A correlation in the three-state Potts antiferromagnet on the medial bow-tie lattice

The infinite medial bow-tie lattice has sites A to E in each cell (x,y). The bonds are A–B, A–C, A–D(0,−1), A–E(0,−1), B–C, B–C(−1,0), B–D, C–E, D–E, D–E(−1,0) and their translates, where a bare letter means cell 0. Each site has one of the colours a, b, c, and δᵢⱼ is 1 for equal colours and 0 otherwise. The Boltzmann weight has a factor (1/2)^δᵢⱼ for each bond. Bound ⟨δᵢⱼ⟩ on sites B and C(−1,0), averaged over the lattice's symmetries, in any periodic Gibbs state.

Bounds are rounded outwards (lower ones down, upper ones up), and the gaps between them come from the printed numbers.

Averaging over lattice symmetries and permuting the colours keeps a state Gibbs. In a Gibbs state any finite set of free sites has Boltzmann probabilities given its boundary (the Dobrushin–Lanford–Ruelle equations), but the boundary's distribution is unknown. So any quantity's average lies between its least and greatest conditional mean, and terms that average to zero by symmetry may be added to it first. The tables give these conditional means, with one boundary state for each distinct row of means, and in each ⟨X⟩ is the wanted average.

Let site 0 = B be free, with the boundary 1 = A, 2 = C, 3 = C(−1,0), 4 = D. Take X = δ₀₃, Y = δ₀₁ and V = δ₁₂. By symmetry ⟨Y⟩ = ⟨V⟩.
boundary | odds a:b:c | X | Y | V | X − (1/22)(Y − V)
aaaa | 1:16:16 | 1/33 | 1/33 | 1 | 0.074
aaab | 1:4:8 | 1/13 | 1/13 | 1 | 0.119
aaba | 1:4:8 | 4/13 | 1/13 | 1 | 0.350
aabb | 1:1:4 | 1/6 | 1/6 | 1 | 0.205
aabc | 1:2:2 | 2/5 | 1/5 | 1 | 0.436
abaa | 1:4:8 | 1/13 | 1/13 | 0 | 0.073
abab | 1:1:4 | 1/6 | 1/6 | 0 | 0.159
abac | 1:2:2 | 1/5 | 1/5 | 0 | 0.191
abbb | 4:1:8 | 1/13 | 4/13 | 0 | 9/143
abbc | 2:1:2 | 1/5 | 2/5 | 0 | 0.182
abca | 1:2:2 | 2/5 | 1/5 | 0 | 0.391
abcb | 2:1:2 | 2/5 | 2/5 | 0 | 0.382
X − (1/22)(Y − V) is least at abbb, so ⟨X⟩ ≥ 9/143. X is greatest at aabc, abca and abcb, so ⟨X⟩ ≤ 2/5.

Let sites 0 = C(−1,0) and 1 = B be free, with the boundary 2 = A(−1,0), 3 = B(−1,0), 4 = E(−1,0), 5 = A, 6 = C, 7 = D. Take X = δ₀₁ and Y = δ₄₇. By symmetry ⟨X⟩ = ⟨Y⟩.
boundary | X | Y | X + (1/54)(X − Y)
aaaaaa | 129/449 | 1 | 0.274
aaaaab | 7/27 | 0 | 0.264
aaaaba | 7/27 | 1 | 0.246
aaaabb | 3/14 | 0 | 0.218
aaaabc | 1/5 | 0 | 0.204
aaabba | 3/14 | 1 | 0.200
aaabbb | 40/249 | 0 | 0.164
aaabbc | 2/15 | 0 | 0.136
aaabca | 1/5 | 1 | 0.185
aabaab | 3/11 | 1 | 0.259
aabaac | 17/81 | 0 | 0.214
aababa | 3/11 | 0 | 5/18
aababb | 10/39 | 1 | 0.243
aabacc | 1/6 | 0 | 0.170
aabbba | 10/39 | 0 | 0.261
aabbcb | 1/6 | 1 | 0.151
aabbcc | 6/43 | 0 | 0.142
aabccb | 6/43 | 1 | 0.124
abaaca | 17/81 | 1 | 0.195
X is least at aaabbc, so ⟨X⟩ ≥ 2/15. X + (1/54)(X − Y) is greatest at aababa, so ⟨X⟩ ≤ 5/18.

Using every such identity gives a linear program for the boundary states' probabilities. Each row below adds one set of free sites, which replaces any that it contains. Gaps are relative to |⟨δᵢⱼ⟩ − 1/3|, the distance from random states, which is 0.136 at the last row's midpoint.
region added | unknowns | ⟨δᵢⱼ⟩ ≥ | ⟨δᵢⱼ⟩ ≤ | gap | time
each single site | 22 | 0.065 | 0.400 | 246% | 0.01 s
B, C | 33 | 0.093 | 0.318 | 165% | 0.01 s
A, B | 66 | 0.104 | 0.285 | 133% | 0.03 s
C(−1,0), B | 136 | 0.156 | 0.250 | 69% | 0.04 s
A, B, C | 140 | 0.160 | 0.250 | 66% | 0.03 s
D(0,−1), A, B | 210 | 0.162 | 0.238 | 56% | 0.07 s
B, C, D, E | 254 | 0.176 | 0.223 | 35% | 0.1 s
B, C, D, E, B(1,0) | 505 | 0.184 | 0.211 | 20% | 1 s

In row 7, the range is [0.133, 0.288] from one region and its own symmetries alone, the same with identities between single sites and [0.172, 0.227] with those between pairs. With the weight (1/2)^(δᵢⱼ) changed to w^(δᵢⱼ), row 7 gives [0.043, 0.154] at w = 1/5, [0.104, 0.182] at w = 1/3, [0.239, 0.262] at w = 2/3 and [0.281, 0.291] at w = 4/5.